Order of two Bloch levels at Γ in a hexagonal lattice with space group P6/mmm

A particle in the infinite continuum has H = −∇² + V, with

V = 0.3 C₁ − 0.5 C₂
C₁ = cos x + cos y + cos(x − y)
C₂ = [cos x + cos y + cos(x − y)] cos z

The coordinates are the phases bᵢ·r of the cell's reciprocal basis, so ∇² = ∂x² + ∂x∂y + ∂y² + 0.25∂z², with energies in units of ħ²b₁²/2m. Reciprocal vectors G = (h, j, l) have integer entries, and |G|² = h² + hj + j² + 0.25l².

At Bloch vector k = (0, 0, 0), sector A is even under (x, y, z) → (−x, −x + y, z), (−y, −x, z) and (x, y, −z). Sector B is even under (−x, −x + y, z) and (−x + y, y, z), and odd under (y, x, −z). Bound their lowest levels, E_A and E_B, and Δ = E_B − E_A.

Bounds are rounded outwards (lower ones down, upper ones up). Percentages, and bounds on Δ for this V, come from the printed numbers.

Term by term V ≥ −(0.3×3 + 0.5×3) = −2.4, and subdividing the cell proves V ≥ v = −1.21.

Sector A has symmetrized waves of kinetic energy 0, 0.25, 1, …, of which twelve are needed.

function | kinetic energy t | mean square
f₁ = 1 | 0 | 1
f₂ = cos z | 0.25 | 1/2
f₃ = cos x + cos y + cos(x − y) | 1 | 3/2
f₄ = cos 2z | 1 | 1/2
f₅ = [cos x + cos y + cos(x − y)] cos z | 1.25 | 3/4
f₆ = [cos x + cos y + cos(x − y)] cos 2z | 2 | 3/4
f₇ = cos(2x − y) + cos(x − 2y) + cos(x + y) | 3 | 3/2
f₈ = [cos(2x − y) + cos(x − 2y) + cos(x + y)] cos z | 3.25 | 3/4
f₉ = cos 2x + cos 2y + cos(2x − 2y) | 4 | 3/2
f₁₀ = [cos(2x − y) + cos(x − 2y) + cos(x + y)] cos 2z | 4 | 3/4
f₁₁ = [cos 2x + cos 2y + cos(2x − 2y)] cos z | 4.25 | 3/4
f₁₂ = [cos 2x + cos 2y + cos(2x − 2y)] cos 2z | 5 | 3/4

C₁f₁ = f₃
C₂f₁ = f₅
Vf₁ = 0.3 f₃ − 0.5 f₅
C₁f₅ = (3/2) f₂ + f₅ + f₈ + (1/2) f₁₁
C₂f₅ = (3/4) f₁ + (1/2) f₃ + (3/4) f₄ + (1/2) f₆ + (1/2) f₇ + (1/4) f₉ + (1/2) f₁₀ + (1/4) f₁₂
Vf₅ = −0.375 f₁ + 0.45 f₂ − 0.25 f₃ − 0.375 f₄ + 0.3 f₅ − 0.25 f₆ − 0.25 f₇ + 0.3 f₈ − 0.125 f₉ − 0.25 f₁₀ + 0.15 f₁₁ − 0.125 f₁₂

So f₁ has energy θ = 0, and squared couplings (after normalization) w₃ = 0.3²×(3/2) = 0.135 and w₅ = 0.5²×(3/4) = 0.1875. Orthogonal to f₁ and f₅, H ≥ t + v ≥ 0.25 − 1.21 = −0.96. So E = −1.025 is a lower bound if the Schur complement of H − E on f₁ and f₅ is nonnegative. Each other function lowers that by at most the product of its couplings over t + v − E, which leaves [[a, b], [b, c]], with
a = 1.025 − 0.135/0.815 ≥ 0.8593
c = 1.93125 − 0.10125/0.065 − 0.1640625/0.815 − 0.046875/1.815 − 0.09375/2.815 − 0.0675/3.065 − 0.0703125/3.815 − 0.016875/4.065 − (3/256)/4.815 ≥ 0.066
|b| = |−0.375 + 0.1125/0.815| ≤ 0.237
As a > 0 and ac ≥ b², E_A ≥ −1.025. From above, f₁ + u f₅ has energy (−0.75 u + 1.1625 u²)/(1 + 0.75 u²), and u = 0.3 gives E_A ≤ −0.112.

Sector B starts at t = 0.25, 1, 1.25, …, of which eight are needed.

function | t | mean square
g₁ = sin z | 0.25 | 1/2
g₂ = sin 2z | 1 | 1/2
g₃ = [cos x + cos y + cos(x − y)] sin z | 1.25 | 3/4
g₄ = [cos x + cos y + cos(x − y)] sin 2z | 2 | 3/4
g₅ = [cos(2x − y) + cos(x − 2y) + cos(x + y)] sin z | 3.25 | 3/4
g₆ = [cos(2x − y) + cos(x − 2y) + cos(x + y)] sin 2z | 4 | 3/4
g₇ = [cos 2x + cos 2y + cos(2x − 2y)] sin z | 4.25 | 3/4
g₈ = [cos 2x + cos 2y + cos(2x − 2y)] sin 2z | 5 | 3/4

C₁g₁ = g₃
C₂g₁ = (1/2) g₄
Vg₁ = 0.3 g₃ − 0.25 g₄
C₁g₃ = (3/2) g₁ + g₃ + g₅ + (1/2) g₇
C₂g₃ = (3/4) g₂ + (1/2) g₄ + (1/2) g₆ + (1/4) g₈
Vg₃ = 0.45 g₁ − 0.375 g₂ + 0.3 g₃ − 0.25 g₄ + 0.3 g₅ − 0.25 g₆ + 0.15 g₇ − 0.125 g₈

Here θ = 0.25, and w₃ = 0.3²×(3/2) = 0.135 and w₄ = 0.25²×(3/2) = 0.09375. Keeping g₁ and g₃, with E = −0.273 below 1 − 1.21:
a = 0.523 − 0.09375/1.063 ≥ 0.4348
c = 2.7345 − 0.140625/0.063 − 0.09375/1.063 − 0.135/2.313 − 0.09375/3.063 − 0.03375/3.313 − 0.0234375/4.063 ≥ 0.3092
|b| = |0.45 − 0.09375/1.063| ≤ 0.3619
As a > 0 and ac ≥ b², E_B ≥ −0.273. From above, g₁ + u g₃ has energy (0.25 + 0.9 u + 2.325 u²)/(1 + 1.5 u²), and u = −0.21 gives E_B ≤ 0.154.

So far −0.161 ≤ Δ ≤ 1.179, which leaves the order open. Now let P project on a sector's n functions of least kinetic energy, listed above or not. Ritz's upper bound ignores the rest. Schur's lower bound keeps the couplings to them, but lowers V to −1.21 among them. Aronszajn's lowers W = V + 1.21 ≥ 0 to WP(PWP)⁻¹PW, and also bounds the second level, which Temple's inequality needs.

sector | n | Ritz (upper) | Schur | Aronszajn | Temple | (upper − best lower)/splitting | time
A | 1 | 0.00 | −0.97 | −0.97 | no bound | 263% | 5 ms
A | 4 | −0.14 | −0.58 | −0.42 | −1.09 | 76% | 5 ms
A | 10 | −0.2625 | −0.2671 | −0.2667 | −0.3002 | 1.1% | 5 ms
A | 23 | −0.265698 | −0.265740 | −0.265739 | −0.266483 | 0.011% | 4 ms
A | 51 | −0.26573278 | −0.26573279 | −0.26573279 | −0.26573293 | 2.7×10⁻⁶% | 5 ms
B | 1 | 0.25 | −0.28 | −0.22 | no bound | 127% | 3 ms
B | 3 | 0.146 | 0.027 | 0.052 | −0.008 | 25% | 3 ms
B | 7 | 0.1075 | 0.1014 | 0.1020 | 0.0840 | 1.5% | 3 ms
B | 16 | 0.103676 | 0.103585 | 0.103589 | 0.102866 | 0.024% | 3 ms
B | 38 | 0.10360347 | 0.10360338 | 0.10360338 | 0.10360200 | 2.4×10⁻⁵% | 5 ms

Hence 0.36933616 ≤ Δ ≤ 0.36933626, and A is lower. Among all the levels at this k (uncertified), E_A is band 1 and E_B is band 2.

First-order perturbation theory gives Δ = 0.25. Second order gives 0 − 0.135/1 − 0.1875/1.25 ≈ −0.2850 for A, which is provably too low, by about 5.2% of |Δ|. For B it gives 0.25 − 0.135/1 − 0.09375/1.75 ≈ 0.0614, which is provably too low, by about 11% of |Δ|.

By Hellmann–Feynman, ⟨C⟩ is a level's slope in that term's amplitude. Every term has mean 0 in f₁ and g₁. The means in the converged states are uncertified, and the last column is proved.

term | mean in state A | in state B | Δ without the term
C₁ | −0.75 | −0.59 | [0.379, 0.380]
C₂ | 0.56 | 0.19 | [0.249, 0.251]